Order of two Bloch levels at R in a tetragonal lattice with space group P4₂/mnm

A particle in the infinite continuum has H = −∇² + V, with

V = 3 C₁ − 1.5 C₂
C₁ = sin x sin y cos z
C₂ = sin 2x sin y + sin x sin 2y

The coordinates are the phases bᵢ·r of the cell's reciprocal basis, so ∇² = ∂x² + ∂y² + 1.5∂z², with energies in units of ħ²b₁²/2m. Reciprocal vectors G = (h, j, l) have integer entries, and |G|² = h² + j² + 1.5l².

At Bloch vector k = (1/2, 0, 1/2), sector A is odd under (x, y, z) → (x + π, −y + π, z + π) and (−x, −y, −z). Sector B is odd under (−x, −y, z) and (x, y, −z). Bound their lowest levels, E_A and E_B, and Δ = E_B − E_A.

Bounds are rounded outwards (lower ones down, upper ones up). Percentages and bounds on Δ come from the printed numbers.

Term by term V ≥ −(3×1 + 1.5×2) = −6, and subdividing the cell proves V ≥ v = −4.55.

Sector A has symmetrized waves of kinetic energy 0.625, 1.625, 1.625, …, of which 21 are needed.

function | kinetic energy t | mean square
f₁ = sin(x/2 + z/2) | 0.625 | 1/2
f₂ = cos(x/2 + z/2) sin y | 1.625 | 1/4
f₃ = sin(x/2 − z/2) cos y | 1.625 | 1/4
f₄ = cos(3x/2 − z/2) sin y | 3.625 | 1/4
f₅ = sin(x/2 − 3z/2) | 3.625 | 1/2
f₆ = sin(x/2 + z/2) cos 2y | 4.625 | 1/4
f₇ = cos(x/2 − z/2) sin 2y | 4.625 | 1/4
f₈ = cos(x/2 − 3z/2) sin y | 4.625 | 1/4
f₉ = sin(5x/2 + z/2) | 6.625 | 1/2
f₁₀ = cos(3x/2 + z/2) sin 2y | 6.625 | 1/4
f₁₁ = cos(3x/2 + 3z/2) sin y | 6.625 | 1/4
f₁₂ = cos(5x/2 + z/2) sin y | 7.625 | 1/4
f₁₃ = sin(5x/2 − z/2) cos y | 7.625 | 1/4
f₁₄ = sin(x/2 − 3z/2) cos 2y | 7.625 | 1/4
f₁₅ = sin(5x/2 − 3z/2) | 9.625 | 1/2
f₁₆ = sin(x/2 − z/2) cos 3y | 9.625 | 1/4
f₁₇ = sin(5x/2 + z/2) cos 2y | 10.625 | 1/4
f₁₈ = sin(7x/2 − z/2) | 12.625 | 1/2
f₁₉ = sin(5x/2 − 3z/2) cos 2y | 13.625 | 1/4
f₂₀ = sin(5x/2 − z/2) cos 3y | 15.625 | 1/4
f₂₁ = sin(7x/2 − z/2) cos 2y | 16.625 | 1/4

C₁f₁ = (1/4) f₂ − (1/4) f₄ + (1/4) f₈ − (1/4) f₁₁
C₂f₁ = (1/2) f₄ + (1/2) f₇ − (1/2) f₁₀ − (1/2) f₁₂
Vf₁ = 0.75 f₂ − 1.5 f₄ − 0.75 f₇ + 0.75 f₈ + 0.75 f₁₀ − 0.75 f₁₁ + 0.75 f₁₂
C₁f₄ = −(1/8) f₁ − (1/8) f₅ + (1/8) f₆ + (1/8) f₉ + (1/8) f₁₄ + (1/8) f₁₅ − (1/8) f₁₇ − (1/8) f₁₉
C₂f₄ = (1/4) f₁ − (1/4) f₃ − (1/4) f₆ + (1/4) f₁₃ + (1/4) f₁₆ + (1/4) f₁₈ − (1/4) f₂₀ − (1/4) f₂₁
Vf₄ = −0.75 f₁ + 0.375 f₃ − 0.375 f₅ + 0.75 f₆ + 0.375 f₉ − 0.375 f₁₃ + 0.375 f₁₄ + 0.375 f₁₅ − 0.375 f₁₆ − 0.375 f₁₇ − 0.375 f₁₈ − 0.375 f₁₉ + 0.375 f₂₀ + 0.375 f₂₁

So f₁ has energy θ = 0.625, and squared couplings (after normalization) w₂ = 0.75²/2 = 0.28125, w₄ = 1.5²/2 = 1.125, w₇ = 0.75²/2 = 0.28125, w₈ = 0.75²/2 = 0.28125, w₁₀ = 0.75²/2 = 0.28125, w₁₁ = 0.75²/2 = 0.28125 and w₁₂ = 0.75²/2 = 0.28125. Orthogonal to f₁ and f₄, H ≥ t + v ≥ 1.625 − 4.55 = −2.925. So E = −3.02 is a lower bound if the Schur complement of H − E on f₁ and f₄ is nonnegative. Each other function lowers that by at most the product of its couplings over t + v − E, which leaves 1/2 × [[a, b], [b, c]], with
a = 3.645 − 0.28125/0.095 − 0.5625/3.095 − 0.5625/5.095 − 0.28125/6.095 ≥ 0.346
c = 3.3225 − 0.0703125/0.095 − 0.140625/2.095 − 0.28125/3.095 − 0.140625/5.095 − 0.140625/6.095 − 0.2109375/8.095 − 0.0703125/9.095 − 0.140625/11.095 − 0.0703125/12.095 − 0.0703125/14.095 − 0.0703125/15.095 ≥ 2.311
b = −0.75
As a > 0 and ac ≥ b², E_A ≥ −3.02. From above, f₁ + u f₄ has energy (0.625 − 1.5 u + 1.8125 u²)/(1 + 0.5 u²), and u = 0.45 gives E_A ≤ 0.29.

Sector B starts at t = 0.625, 1.625, 1.625, …, of which 24 are needed.

function | t | mean square
g₁ = sin(x/2) sin(z/2) | 0.625 | 1/4
g₂ = sin(x/2 + y) sin(z/2) | 1.625 | 1/4
g₃ = sin(x/2 − y) sin(z/2) | 1.625 | 1/4
g₄ = sin(3x/2) sin(z/2) | 2.625 | 1/4
g₅ = sin(3x/2 + y) sin(z/2) | 3.625 | 1/4
g₆ = sin(3x/2 − y) sin(z/2) | 3.625 | 1/4
g₇ = sin(x/2) sin(3z/2) | 3.625 | 1/4
g₈ = sin(x/2 + 2y) sin(z/2) | 4.625 | 1/4
g₉ = sin(x/2 + y) sin(3z/2) | 4.625 | 1/4
g₁₀ = sin(x/2 − y) sin(3z/2) | 4.625 | 1/4
g₁₁ = sin(x/2 − 2y) sin(z/2) | 4.625 | 1/4
g₁₂ = sin(3x/2) sin(3z/2) | 5.625 | 1/4
g₁₃ = sin(5x/2) sin(z/2) | 6.625 | 1/4
g₁₄ = sin(3x/2 + 2y) sin(z/2) | 6.625 | 1/4
g₁₅ = sin(3x/2 + y) sin(3z/2) | 6.625 | 1/4
g₁₆ = sin(3x/2 − y) sin(3z/2) | 6.625 | 1/4
g₁₇ = sin(3x/2 − 2y) sin(z/2) | 6.625 | 1/4
g₁₈ = sin(5x/2 + y) sin(z/2) | 7.625 | 1/4
g₁₉ = sin(5x/2 − y) sin(z/2) | 7.625 | 1/4
g₂₀ = sin(x/2 − 2y) sin(3z/2) | 7.625 | 1/4
g₂₁ = sin(3x/2 + 2y) sin(3z/2) | 9.625 | 1/4
g₂₂ = sin(x/2 − 3y) sin(z/2) | 9.625 | 1/4
g₂₃ = sin(5x/2 + 2y) sin(z/2) | 10.625 | 1/4
g₂₄ = sin(3x/2 + 3y) sin(z/2) | 11.625 | 1/4

C₁g₁ = −(1/8) g₂ + (1/8) g₃ + (1/8) g₅ − (1/8) g₆ + (1/8) g₉ − (1/8) g₁₀ − (1/8) g₁₅ + (1/8) g₁₆
C₂g₁ = (1/4) g₅ − (1/4) g₆ + (1/4) g₈ − (1/4) g₁₁ − (1/4) g₁₄ + (1/4) g₁₇ − (1/4) g₁₈ + (1/4) g₁₉
Vg₁ = −0.375 g₂ + 0.375 g₃ − 0.375 g₈ + 0.375 g₉ − 0.375 g₁₀ + 0.375 g₁₁ + 0.375 g₁₄ − 0.375 g₁₅ + 0.375 g₁₆ − 0.375 g₁₇ + 0.375 g₁₈ − 0.375 g₁₉
C₁g₂ = −(1/8) g₁ − (1/8) g₄ + (1/8) g₇ + (1/8) g₁₁ + (1/8) g₁₂ + (1/8) g₁₄ − (1/8) g₂₀ − (1/8) g₂₁
C₂g₂ = (1/4) g₂ + (1/4) g₄ + (1/4) g₆ + (1/4) g₁₃ − (1/4) g₁₇ − (1/4) g₂₂ − (1/4) g₂₃ − (1/4) g₂₄
Vg₂ = −0.375 g₁ − 0.375 g₂ − 0.75 g₄ − 0.375 g₆ + 0.375 g₇ + 0.375 g₁₁ + 0.375 g₁₂ − 0.375 g₁₃ + 0.375 g₁₄ + 0.375 g₁₇ − 0.375 g₂₀ − 0.375 g₂₁ + 0.375 g₂₂ + 0.375 g₂₃ + 0.375 g₂₄

Here θ = 0.625, and w₂ = 0.375² = 0.140625, w₃ = 0.375² = 0.140625, w₈ = 0.375² = 0.140625, w₉ = 0.375² = 0.140625, w₁₀ = 0.375² = 0.140625, w₁₁ = 0.375² = 0.140625, w₁₄ = 0.375² = 0.140625, w₁₅ = 0.375² = 0.140625, w₁₆ = 0.375² = 0.140625, w₁₇ = 0.375² = 0.140625, w₁₈ = 0.375² = 0.140625 and w₁₉ = 0.375² = 0.140625. Keeping g₁ and g₂, with E = −2.97 below 1.625 − 4.55:
a = 3.595 − 0.140625/0.045 − 0.5625/3.045 − 0.5625/5.045 − 0.28125/6.045 ≥ 0.127
c = 4.22 − 0.5625/1.045 − 0.28125/2.045 − 0.140625/3.045 − 0.140625/4.045 − 0.421875/5.045 − 0.140625/6.045 − 0.28125/8.045 − 0.140625/9.045 − 0.140625/10.045 ≥ 3.291
|b| = |−0.375 − 0.140625/3.045| ≤ 0.422
As a > 0 and ac ≥ b², E_B ≥ −2.97. From above, g₁ + u g₂ has energy (0.625 − 0.75 u + 1.25 u²)/(1 + u²), and u = 0.47 gives E_B ≤ 0.45.

So far −3.26 ≤ Δ ≤ 3.47, which leaves the order open. Now let P project on a sector's n functions of least kinetic energy, listed above or not. Ritz's upper bound ignores the rest. Schur's lower bound keeps the couplings to them, but lowers V to −4.55 among them. Aronszajn's lowers W = V + 4.55 ≥ 0 to WP(PWP)⁻¹PW, and also bounds the second level, which Temple's inequality needs.

sector | n | Ritz (upper) | Schur | Aronszajn | Temple | (upper − best lower)/splitting | time
A | 1 | 0.63 | −3.03 | −2.95 | no bound | 2935% | 6 ms
A | 3 | 0.38 | −1.93 | −1.93 | no bound | 1894% | 5 ms
A | 7 | 0.05 | −0.98 | −0.79 | no bound | 689% | 4 ms
A | 17 | −0.21 | −0.39 | −0.37 | −0.86 | 131% | 5 ms
A | 41 | −0.297 | −0.313 | −0.312 | −0.414 | 12% | 9 ms
A | 91 | −0.30814 | −0.30849 | −0.30848 | −0.31315 | 0.28% | 26 ms
A | 202 | −0.3084316 | −0.3084345 | −0.3084345 | −0.3085043 | 0.0024% | 89 ms
A | 309 | −0.30843415 | −0.30843421 | −0.30843421 | −0.30843589 | 4.9×10⁻⁵% | 0.2 s
B | 1 | 0.63 | −3.02 | −2.95 | no bound | 2935% | 5 ms
B | 3 | 0.38 | −2.30 | −2.01 | no bound | 1959% | 4 ms
B | 7 | 0.23 | −0.99 | −0.74 | no bound | 795% | 5 ms
B | 17 | −0.06 | −0.30 | −0.27 | −1.24 | 172% | 6 ms
B | 41 | −0.175 | −0.191 | −0.190 | −0.329 | 12% | 8 ms
B | 91 | −0.18593 | −0.18654 | −0.18652 | −0.19768 | 0.48% | 23 ms
B | 202 | −0.1864358 | −0.1864384 | −0.1864383 | −0.1865247 | 0.0020% | 94 ms
B | 309 | −0.18643798 | −0.18643807 | −0.18643807 | −0.18644153 | 7.4×10⁻⁵% | 0.2 s

Hence 0.12199608 ≤ Δ ≤ 0.12199623, and A is lower. Among all the levels at this k (uncertified), E_A is shared by bands 1 and 2 and E_B is shared by bands 3 and 4.

First-order perturbation theory gives Δ = 0, missing the splitting. Second order gives 0.625 − 0.28125/1 − 1.125/3 − 0.5625/4 − 0.5625/6 − 0.28125/7 ≈ −0.3058 for A, which is provably too high, by about 2.2% of |Δ|. For B it gives 0.625 − 0.28125/1 − 0.5625/4 − 0.5625/6 − 0.28125/7 ≈ 0.0692, which is provably too high, by about 210% of |Δ|.

Against E_A ≈ −0.308, at n = 7 the Ritz value, 0.047, is 0.355 too high and the Schur bound, −0.978, is 0.670 too low. The omitted part of the state has mean kinetic energy 6.0 and mean potential −1.3 (uncertified), where the bound assumes −4.55. Giving every omitted function the least of their kinetic energies, 4.625, makes the Schur bound −1.393, which multiplies its error by 1.6. Using the floor −6 instead makes the Schur bound −1.891, which multiplies its error by 2.4.